Rydberg blockade on a ring of 11, at detuning Δ = 3

11 atoms are numbered around a ring, and neighbours are blockaded. No such pair may be doubly excited. In units of half the Rabi frequency, H = −Σ σˣᵢ − Δk on the allowed configurations, where k counts excited atoms and Δ = 3. Bound the lowest energy E₀.

Bounds, including those on Hψ/ψ, ⟨k⟩ and the cliques' levels, are rounded outwards (lower ones down, upper ones up). Widths come from the printed bounds.

Keeping the blockade only inside the cliques {1,11}, {2}, {3,4}, {5,6}, {7,8}, {9,10} enlarges the space, which can only lower the energy. Each clique is then a superatom whose drive grows as √size, with lowest level −(3 + √(9 + 4×2))/2 > −3.562 and −(3 + √(9 + 4×1))/2 > −3.303, so E₀ ≥ −5×3.562 − 3.303 = −21.113.

Off-diagonal elements are ≤ 0, so E₀ ≥ min Hψ/ψ for any ψ > 0 (Barta). The N(k) configurations with k excitations leave at most F(k) atoms free to be excited. Take ψ = 1.64ᵏ. Then Hψ/ψ (last column) is lowest for an excited set that leaves the most free:
k | N | such a set | its free atoms | F | −k/1.64 − 3k − 1.64F ≥
0 | 1 | {} | {1…11} | 11 | −18.04
1 | 11 | {1} | {3…10} | 8 | −16.73
2 | 44 | {1,3} | {5…10} | 6 | −17.06
3 | 77 | {1,3,5} | {7,8,9,10} | 4 | −17.39
4 | 55 | {1,3,5,7} | {9,10} | 2 | −17.72
5 | 11 | {1,3,5,7,9} | {} | 0 | −18.05
So this ψ gives E₀ ≥ −18.05. From above, ψ = 2.6ᵏ weights the rows by N×6.76ᵏ ≈ 1, 74.4, 2011, 23,787, 114,855, 155,284. The unrounded weights give ⟨k⟩ ≥ 4.429, so E₀ ≤ −(3 + 2/2.6)⟨k⟩ ≤ −16.69.

Now let ψ be any function of k. Barta gives E₀ ≥ −17.81 if every ratio r(k) = ψ(k+1)/ψ(k) has F(k)r(k) ≤ 17.81 − 3k − k/r(k−1). Rounding each down:
  r(0) = 17.81/11 → 1.619
  r(1) = (17.81 − 3 − 1/1.619)/8 → 1.774
  r(2) = (17.81 − 6 − 2/1.774)/6 → 1.78
  r(3) = (17.81 − 9 − 3/1.78)/4 → 1.781
  r(4) = (17.81 − 12 − 4/1.781)/2 → 1.782
and finally 17.81 − 15 − 5/1.782 ≈ 0.0042 ≥ 0. This is a tridiagonal eigenproblem with squared off-diagonals (k+1)F(k) = 11, 16, 18, 16, 10. Rayleigh's upper bound replaces F(k) by its mean (k+1)N(k+1)/N(k), giving 11, 2²×44/11 ≈ 16.0, 3²×77/44 ≈ 15.8, 4²×55/77 ≈ 11.4, 5²×11/55 ≈ 5.00.

Barta's and Rayleigh's bounds, each optimized separately, with parameters counted after symmetry and widths relative to the 2.0898 that driving provably gains below −15:
  ψ(k), from the two tridiagonal eigenvalues (5 parameters): [−17.8079, −16.7438], 51%
  × a factor per free atom (6 parameters): [−17.2381, −17.0410], 9.4%
  eigenvector (all 199 configurations): [−17.0899, −17.0898]

Eigenvectors also give E₀ ≥ −15.9931 at Δ = 2.75 and −18.2052 at 3.25. By concavity in Δ, the ground state's ⟨k⟩ lies between 4(17.0898 − 15.9931) = 4.3868 and 4(18.2052 − 17.0898) = 4.4616. So a measurement finds one of the 11 maximum independent sets with probability ≥ ⟨k⟩ − 4 ≥ 0.3868 (numerically 0.55).